The anatomy of a DQG certificate for the nitrate ion (NO₃⁻) with N–O at 1.5 Å, (12e, 10o)

The model geometry is planar D3h, with these bond lengths in Å: each N–O 1.24. From there N–O1, N–O2 and N–O3 are set to 1.5 Å, the pieces moving rigidly. H is the Coulomb Hamiltonian of 12 electrons in the 10 natural orbitals of a ¹A₁ CASSCF/cc-pVDZ solution, with 10 inner orbitals (6 a₁, 4 b₂) kept full. This finite model is defined by its integrals in double precision, and its lower bounds say nothing about the continuum.

Orbitals (C2v labels; main atomic weights):
1 (a₁): σ(N–O); N 2s 63%, O 2p 32%
2 (b₁): π(N–O); N 2p 52%, O 2p 48%
3 (a₂): nonbonding π; O2/O3 2p 100%
4 (b₁): nonbonding π; O1 2p 67%, O2/O3 2p 33%
5 (a₁): σ(N–O1); N 2p 41%, O1 2p 38%
6 (b₂): σ(N–O2, N–O3); O2/O3 2p 57%, N 2p 41%
7 (b₁): π*(N–O); O 2p 52%, N 2p 47%
8 (a₁): σ*(N–O); O 2p 67%, N 2s 29%
9 (a₁): σ*(N–O1); N 2p 48%, O1 2p 28%
10 (b₂): σ*(N–O2, N–O3); N 2p 48%, O2/O3 2p 42%

The determinant Φ with occupations |2222220000⟩ lies at −278.7214 hartree. E is H's lowest singlet eigenvalue, in millihartree (mEh) from there, and −E will be called the correlation energy. Which spin and symmetry blocks of the D, Q and G conditions carry the lower bound, and which squares hold its slack?

Energy bounds are rounded outwards (lower ones down, upper ones up). The gaps and percentages that follow come from the printed numbers, except the channels' shares in Φ and Ψ, which are rounded to add up to 100%.

⟨H⟩ is linear in the one- and two-electron density matrices (the moments), so its minimum under conditions that every state obeys is a lower bound, here certified in interval arithmetic. The minimizing moments are called the optimum. With annihilators a, occupations n = a†a and their total N, ⟨B†B⟩ ≥ 0 for any linear combination B of monomials aa (D), a†a† (Q) or a†a (G). For aaa (T1) or a†aa (T2), the three-electron terms cancel in ⟨B†B + BB†⟩ ≥ 0. T2′ is ⟨B†B + CC†⟩ ≥ 0, where C is of type a†aa and B adds single annihilators to it. The moments are spin-invariant, and obey the sum rules ⟨X(N − 12)⟩ = ⟨XS_z⟩ = 0 for X = 1 or a†a. So the 12 electrons form 21 singlet and 45 triplet pairs, and the 8 holes 10 and 18. The singlet operators are P(p,q) = (a_p↑a_q↓ + a_q↑a_p↓)/√2, P(p,p) = a_p↑a_p↓ and C(p,q) = (a†_p↑a_q↑ + a†_p↓a_q↓)/√2, and the triplets are represented by R(p,q) = a_p↑a_q↑ and M(p,q) = a†_p↑a_q↓. Each condition thus splits into a singlet and a triplet channel, which are matrices with a row for each operator.

Full CI (3,564 ¹A₁ functions) gives a state Ψ with the leading weights |2222220000⟩ 0.821, |2212211100⟩ 0.017, |2221121100⟩ 0.017, |2220222000⟩ 0.012, |2202222000⟩ 0.012, |2122121010⟩ 0.0098 and occupations 1.966, 1.949, 1.936, 1.936, 1.913, 1.913, 0.175, 0.095, 0.059, 0.059. Ψ proves E ≤ −268.61 and is numerically exact, so a lower bound's gap to that is its own slack. DQG gives E ≥ −322.8 in 0.3 s, a gap of 54.19 mEh, or 20% of the correlation energy.

The multipliers found write H − L = Σ w B†B, with L the bound and w ≥ 0 in mEh, up to the sum rules and the spin average. So in Φ the squares add up to −L = 322.8 mEh. These are the largest, with the leading terms of each normalized B (all such details are uncertified).
block | terms of B that annihilate Φ | its other terms | w | ⟨B†B⟩ in Φ | product
G singlet A₁ | 0.49 C(5,9) − 0.49 C(6,10) + 0.45 C(1,8) + … | 0.17 C(7,2) + 0.16 C(9,5) − 0.16 C(10,6) + 0.15 C(3,3) + 0.15 C(4,4) + … | 1311 | 0.089 | 117
G singlet A₁ | 0.42 C(5,8) + 0.36 C(8,9) + 0.32 C(1,5) + … | −0.18 C(3,3) + 0.18 C(4,4) + 0.18 C(5,5) − 0.18 C(6,6) − 0.16 C(7,4) + … | 1388 | 0.040 | 55.5
G singlet B₂ | 0.42 C(6,8) − 0.36 C(8,10) + 0.32 C(1,6) + … | 0.16 C(7,3) + 0.10 C(8,6) − 0.05 C(9,6) + 0.05 C(10,5) + … | 1388 | 0.040 | 55.5
Q singlet A₁ | 0.83 P†(1,1) − 0.26 P†(1,8) + 0.22 P†(2,2) + … | 0.13 P†(7,7) + 0.11 P†(9,9) + 0.11 P†(10,10) + 0.05 P†(8,8) | 373 | 0.042 | 15.7
That is 75% of the sum.

In Ψ they add up to the gap, and the bound would be exact if every B annihilated Ψ. These are the largest there.
block | terms of B that annihilate Φ | its other terms | w | ⟨B†B⟩ in Ψ | product
G singlet B₂ | 0.42 C(6,8) − 0.36 C(8,10) + 0.32 C(1,6) + … | 0.16 C(7,3) + 0.10 C(8,6) − 0.05 C(9,6) + 0.05 C(10,5) + … | 1388 | 0.0040 | 5.55
G singlet A₁ | 0.42 C(5,8) + 0.36 C(8,9) + 0.32 C(1,5) + … | −0.18 C(3,3) + 0.18 C(4,4) + 0.18 C(5,5) − 0.18 C(6,6) − 0.16 C(7,4) + … | 1388 | 0.0040 | 5.55
G singlet A₁ | 0.49 C(5,9) − 0.49 C(6,10) + 0.45 C(1,8) + … | 0.17 C(7,2) + 0.16 C(9,5) − 0.16 C(10,6) + 0.15 C(3,3) + 0.15 C(4,4) + … | 1311 | 0.0033 | 4.33
Q singlet A₁ | 0.83 P†(1,1) − 0.26 P†(1,8) + 0.22 P†(2,2) + … | 0.13 P†(7,7) + 0.11 P†(9,9) + 0.11 P†(10,10) + 0.05 P†(8,8) | 373 | 0.011 | 4.10
That is 36% of the sum.

Each channel's share of those two sums, over all its squares before rounding, and the bound without it:
channel | rows | in Φ | in Ψ | E ≥ without it | factor on the gap
D singlet | 55 | 2% | 3% | −325.0 | ×1.04
D triplet | 45 | < 1% | 1% | −323.2 | ×1.01
Q singlet | 55 | 14% | 18% | −360.8 | ×1.70
Q triplet | 45 | < 1% | 8% | −328.6 | ×1.11
G singlet | 100 | 76% | 55% | −1539 | ×23.4
G triplet | 100 | 8% | 15% | −338.3 | ×1.29

Without the G singlet, the optimum violates G, for example on orbitals 2 [π(N–O)], 5 [σ(N–O1)], 6 [σ(N–O2, N–O3)], 7 [π*(N–O)], 9 [σ*(N–O1)] and 10 [σ*(N–O2, N–O3)]. Take B₁ = a†₁₀↓a₆↓, B₂ = a†₉↑a₅↑ and B₃ = a†₂↑a₇↑.
rounded mean of | Ψ | optimum
B₁†B₁ = n₆↓(1−n₁₀↓) = n₆↓ − n₆↓n₁₀↓ | 0.948 | 0.689
B₂†B₂ = n₅↑(1−n₉↑) = n₅↑ − n₅↑n₉↑ | 0.948 | 0.689
B₃†B₃ = (1−n₂↑)n₇↑ = n₇↑ − n₂↑n₇↑ | 0.023 | 0.123
B₁†B₂ = a†₆↓a₁₀↓a†₉↑a₅↑ = −a†₆↓a†₉↑a₁₀↓a₅↑ | −0.007 | 0.011
B₁†B₃ = a†₆↓a₁₀↓a†₂↑a₇↑ = a†₂↑a†₆↓a₁₀↓a₇↑ | 0.058 | 0.288
B₂†B₃ = a†₅↑a₉↑a†₂↑a₇↑ = a†₂↑a†₅↑a₉↑a₇↑ | −0.038 | −0.284
For B = B₁ − B₂ − 2B₃, the last column gives ⟨B†B⟩ = 0.689 + 0.689 + 4×0.123 − 2×0.011 − 4×0.288 − 4×0.284 = −0.440, against 1.618 in Ψ.

Without the Q singlet, the optimum violates Q, for example on orbitals 4 [nonbonding π] and 7 [π*(N–O)]. Take B₁ = a†₇↑a†₇↓ and B₂ = a†₄↑a†₄↓.
rounded mean of | Ψ | optimum
B₁†B₁ = (1−n₇↑)(1−n₇↓) = 1 − n₇↑ − n₇↓ + n₇↑n₇↓ | 0.872 | 0.743
B₂†B₂ = (1−n₄↑)(1−n₄↓) = 1 − n₄↑ − n₄↓ + n₄↑n₄↓ | 0.016 | 0.015
B₁†B₂ = a₇↓a₇↑a†₄↑a†₄↓ = a†₄↑a†₄↓a₇↓a₇↑ | −0.106 | −0.195
In the last column the cross term's size exceeds the Cauchy–Schwarz limit √(0.743×0.015) = 0.106. For B = B₁ + 3B₂, ⟨B†B⟩ = 0.743 + 9×0.015 − 6×0.195 = −0.292, against 0.380 in Ψ.

Without the G triplet, the optimum violates G, for example on orbitals 3 [nonbonding π] and 9 [σ*(N–O1)]. For B = a†₃↑a₉↓, B†B = (1−n₃↑)n₉↓ = n₉↓ − n₃↑n₉↓ has the mean 0.002 in Ψ, but −0.007 in that optimum.

Without the Q triplet, the optimum violates Q, for example on orbitals 1 [σ(N–O)], 2 [π(N–O)], 7 [π*(N–O)] and 8 [σ*(N–O)]. Take B₁ = a†₂↑a†₈↑ and B₂ = a†₁↑a†₇↑.
rounded mean of | Ψ | optimum
B₁†B₁ = (1−n₂↑)(1−n₈↑) = 1 − n₂↑ − n₈↑ + n₂↑n₈↑ | 0.0222 | 0.0236
B₂†B₂ = (1−n₁↑)(1−n₇↑) = 1 − n₁↑ − n₇↑ + n₁↑n₇↑ | 0.0128 | 0.0110
B₁†B₂ = a₈↑a₂↑a†₁↑a†₇↑ = a†₁↑a†₇↑a₈↑a₂↑ | −0.0129 | −0.0202
In the last column the cross term's size exceeds the Cauchy–Schwarz limit √(0.0236×0.0110) = 0.0161. For B = B₁ + B₂, ⟨B†B⟩ = 0.0236 + 0.0110 − 2×0.0202 = −0.0058, against 0.0092 in Ψ.

Without the D singlet, the optimum violates D, for example on orbitals 1 [σ(N–O)], 6 [σ(N–O2, N–O3)] and 10 [σ*(N–O2, N–O3)]. Take B₁ = a₁↓a₁↑, B₂ = a₆↓a₆↑ and B₃ = a₁₀↓a₁₀↑.
rounded mean of | Ψ | optimum
B₁†B₁ = n₁↑n₁↓ | 0.9709 | 0.9688
B₂†B₂ = n₆↑n₆↓ | 0.9269 | 0.9220
B₃†B₃ = n₁₀↑n₁₀↓ | 0.0095 | 0.0179
B₁†B₂ = a†₁↑a†₁↓a₆↓a₆↑ | 0.0054 | 0.0128
B₁†B₃ = a†₁↑a†₁↓a₁₀↓a₁₀↑ | −0.0291 | −0.0914
B₂†B₃ = a†₆↑a†₆↓a₁₀↓a₁₀↑ | −0.0824 | −0.1117
For B = B₁ + B₂ + 8B₃, the last column gives ⟨B†B⟩ = 0.9688 + 0.9220 + 64×0.0179 + 2×0.0128 − 16×0.0914 − 16×0.1117 = −0.1876, against 0.7326 in Ψ.

Dropping a single symmetry block of G gives these lower bounds, and factors on the gap.
symmetry | rows | singlet | triplet
A₁ | 30 | −1419 (×21.2) | −334.9 (×1.22)
A₂ | 20 | −326.5 (×1.07) | −323.2 (×1.01)
B₁ | 28 | −334.1 (×1.21) | −323.5 (×1.01)
B₂ | 22 | −781 (×9.46) | −326.0 (×1.06)

Adding three-index channels to DQG, one at a time:
added | rows | E ≥ | gap closed | seconds
T1 doublet | 330 | −303.2 | 36% | 0.7
T1 quartet | 120 | −315.2 | 14% | 0.4
T2′ doublet | 1010 | −275.92 | 87% | 5.5
T2′ quartet | 450 | −299.4 | 43% | 1.2
all four | 1910 | −275.92 | 87% | 7.7